Moments of a positive wave function for a hindered plane rotor

(a) A plane rotor has H = −d²/dθ² + V with V = −4 cos θ, on 2π-periodic functions and in units of its rotational constant. E₀ is its lowest energy. Enclose E₀ by the method of Handy and Bessis, with no trial state.
(b) As in (a), with V = −6 cos θ.

Bounds are rounded outwards (lower ones down, upper ones up). Gaps and percentages come from the rounded numbers as printed.

(a) The ground state has no node, so work among states even in θ. With c = cos θ ∈ [−1, 1], V = −4c.

The lowest eigenfunction ψ is positive, so μₙ = (cⁿ, ψ) are moments of a positive measure; set μ₀ = 1. Moving H onto the test function gives Eμₙ = (Hcⁿ, ψ), which fixes each next moment.

Eμ₀ = −4μ₁ gives μ₁ = −E/4. As 1 − c ≥ 0, μ₀ − μ₁ ≥ 0, that is E ≥ −4. As c + 1 ≥ 0, μ₀ + μ₁ ≥ 0, that is E ≤ 4.

Eμ₁ = μ₁ − 4μ₂ gives μ₂ = (E² − E)/16. As (c + 1)(1 − c) ≥ 0, μ₀ − μ₂ ≥ 0, that is −E² + E + 16 ≥ 0. Its real zeros are near −3.5311 and 4.53. It is negative on [−4, −3.54], so E₀ > −3.54. By Cauchy–Schwarz, μ₀μ₂ − μ₁² ≥ 0, that is E ≤ 0.

Eμ₂ = −2μ₀ + 4μ₂ − 4μ₃ gives μ₃ = (−E³ + 5E² − 4E − 32)/64. By Cauchy–Schwarz with weight 1 − c, (μ₀ − μ₁)(μ₂ − μ₃) − (μ₁ − μ₂)² ≥ 0, that is −3E³ − 13E² + 32E + 128 ≥ 0. Its real zeros are near −4.66, −2.8700 and 3.19. It is negative on [−3.54, −2.88], so E₀ > −2.88. By Cauchy–Schwarz with weight 1 + c, (μ₀ + μ₁)(μ₂ + μ₃) − (μ₁ + μ₂)² ≥ 0, that is −3E³ + 19E² − 128 ≥ 0. Its real zero is near −2.2319. It is negative on [−2.23, 0], so E₀ < −2.23.

Eμ₃ = −6μ₁ + 9μ₃ − 4μ₄ gives μ₄ = (E⁴ − 14E³ + 49E² + 92E − 288)/256. By Cauchy–Schwarz with weight 1 − c², (μ₀ − μ₂)(μ₂ − μ₄) − (μ₁ − μ₃)² ≥ 0, that is −5E⁵ + 30E⁴ + 115E³ − 748E² − 672E + 3584 ≥ 0. Its real zeros are near −4.07, −2.69713 and 2.30. It is negative on [−2.88, −2.698], so E₀ > −2.698. By Cauchy–Schwarz with weight c², μ₂μ₄ − μ₃² ≥ 0, that is −5E⁵ + 30E⁴ + 19E³ − 76E² + 32E − 1024 ≥ 0. Its real zeros are near −2.59585, 2.91 and 6.09. It is negative on [−2.595, −2.23], so E₀ < −2.595.

Eμ₄ = −12μ₂ + 16μ₄ − 4μ₅ gives μ₅ = (−E⁵ + 30E⁴ − 273E³ + 500E² + 1952E − 4608)/1024. As (c + 1)²(1 − c)³ ≥ 0, μ₀ − μ₁ − 2μ₂ + 2μ₃ + μ₄ − μ₅ ≥ 0, that is E⁵ − 26E⁴ + 185E³ − 272E² − 1328E + 3456 ≥ 0. Its real zeros are near −2.68327, 4.00, 4.00, 5.20 and 15.5. It is negative on [−2.698, −2.684], so E₀ > −2.684. As (c + 1)³(1 − c)² ≥ 0, μ₀ + μ₁ − 2μ₂ − 2μ₃ + μ₄ + μ₅ ≥ 0, that is −E⁵ + 34E⁴ − 297E³ + 408E² + 2320E − 3712 ≥ 0. Its real zeros are near −2.61099, 1.58, 4.51, 9.49 and 21.0. It is negative on [−2.61, −2.595], so E₀ < −2.61.

Eμ₅ = −20μ₃ + 25μ₅ − 4μ₆ gives μ₆ = (E⁶ − 55E⁵ + 1023E⁴ − 7005E³ + 8948E² + 54688E − 104960)/4096. As (c + 1)³(1 − c)³ ≥ 0, μ₀ − 3μ₂ + 3μ₄ − μ₆ ≥ 0, that is −E⁶ + 55E⁵ − 975E⁴ + 6333E³ − 7364E² − 49504E + 95232 ≥ 0. Its real zeros are near −2.655855, 2.12, 4.88, 8.68, 14.5 and 27.4. It is negative on [−2.684, −2.6559], so E₀ > −2.6559. As (c + 1)²(1 − c)⁴ ≥ 0, μ₀ − 2μ₁ − μ₂ + 4μ₃ − μ₄ − 2μ₅ + μ₆ ≥ 0, that is E⁶ − 47E⁵ + 767E⁴ − 4853E³ + 5188E² + 38880E − 67584 ≥ 0. Its real zeros are near −2.647234, 1.88, 4.89 and 19.4. It is negative on [−2.6472, −2.61], so E₀ < −2.6472.

So −2.6559 ≤ E₀ ≤ −2.6472, a gap of 0.64% of the zero-point energy (1.35). Numerically (uncertified) E₀ ≈ −2.65168. On the same scale the lower bounds −4.0000, −3.5400, −2.8800, −2.6980, −2.6840 and −2.6559 miss it by 100%, 66%, 17%, 3.4%, 2.4% and 0.31%, and the upper bounds 4.0000, 0.0000, −2.2300, −2.5950, −2.6100 and −2.6472 by 493%, 196%, 31%, 4.2%, 3.1% and 0.33%.

(b) With c = cos θ ∈ [−1, 1], V = −6c.

Eμ₀ = −6μ₁ gives μ₁ = −E/6. As 1 − c ≥ 0, μ₀ − μ₁ ≥ 0, that is E ≥ −6. As c + 1 ≥ 0, μ₀ + μ₁ ≥ 0, that is E ≤ 6.

Eμ₁ = μ₁ − 6μ₂ gives μ₂ = (E² − E)/36. As (c + 1)(1 − c) ≥ 0, μ₀ − μ₂ ≥ 0, that is −E² + E + 36 ≥ 0. Its real zeros are near −5.521 and 6.52. It is negative on [−6, −5.6], so E₀ > −5.6. By Cauchy–Schwarz, μ₀μ₂ − μ₁² ≥ 0, that is E ≤ 0.

Eμ₂ = −2μ₀ + 4μ₂ − 6μ₃ gives μ₃ = (−E³ + 5E² − 4E − 72)/216. By Cauchy–Schwarz with weight 1 − c, (μ₀ − μ₁)(μ₂ − μ₃) − (μ₁ − μ₂)² ≥ 0, that is −E³ − 7E² + 20E + 144 ≥ 0. Its real zeros are near −6.85, −4.6593 and 4.51. It is negative on [−5.6, −4.66], so E₀ > −4.66. By Cauchy–Schwarz with weight 1 + c, (μ₀ + μ₁)(μ₂ + μ₃) − (μ₁ + μ₂)² ≥ 0, that is −E³ + 9E² + 4E − 144 ≥ 0. Its real zero is near −3.5504. It is negative on [−3.55, 0], so E₀ < −3.55.

Eμ₃ = −6μ₁ + 9μ₃ − 6μ₄ gives μ₄ = (E⁴ − 14E³ + 49E² + 252E − 648)/1296. By Cauchy–Schwarz with weight 1 − c², (μ₀ − μ₂)(μ₂ − μ₄) − (μ₁ − μ₃)² ≥ 0, that is −5E⁵ + 30E⁴ + 315E³ − 1708E² − 5112E + 18144 ≥ 0. Its real zeros are near −6.25, −4.42649 and 2.54. It is negative on [−4.66, −4.427], so E₀ > −4.427. By Cauchy–Schwarz with weight c², μ₂μ₄ − μ₃² ≥ 0, that is −5E⁵ + 30E⁴ + 99E³ − 196E² + 72E − 5184 ≥ 0. Its real zeros are near −4.24114, 3.80 and 7.65. It is negative on [−4.241, −3.55], so E₀ < −4.241.

Eμ₄ = −12μ₂ + 16μ₄ − 6μ₅ gives μ₅ = (−E⁵ + 30E⁴ − 273E³ + 100E² + 5112E − 10368)/7776.

Eμ₅ = −20μ₃ + 25μ₅ − 6μ₆ gives μ₆ = (E⁶ − 55E⁵ + 1023E⁴ − 6205E³ − 6212E² + 141048E − 207360)/46656. As (c + 1)³(1 − c)³ ≥ 0, μ₀ − 3μ₂ + 3μ₄ − μ₆ ≥ 0, that is −E⁶ + 55E⁵ − 915E⁴ + 4693E³ + 7616E² − 109944E + 184032 ≥ 0. Its real zeros are near −4.35008, 2.48, 5.31, 7.49, 14.5 and 29.6. It is negative on [−4.427, −4.351], so E₀ > −4.351. As (c + 1)²(1 − c)⁴ ≥ 0, μ₀ − 2μ₁ − μ₂ + 4μ₃ − μ₄ − 2μ₅ + μ₆ ≥ 0, that is E⁶ − 43E⁵ + 627E⁴ − 3289E³ − 6152E² + 84024E − 75168 ≥ 0. Its real zeros are near −4.31466, 1.00, 6.59 and 20.5. It is negative on [−4.314, −4.241], so E₀ < −4.314.

So −4.351 ≤ E₀ ≤ −4.314, a gap of 2.2% of the zero-point energy (1.67). Numerically (uncertified) E₀ ≈ −4.3330. On the same scale the lower bounds −6.000, −5.600, −4.660, −4.427 and −4.351 miss it by 100%, 76%, 20%, 5.6% and 1.1%, and the upper bounds 6.000, 0.000, −3.550, −4.241 and −4.314 by 619%, 259%, 47%, 5.5% and 1.1%.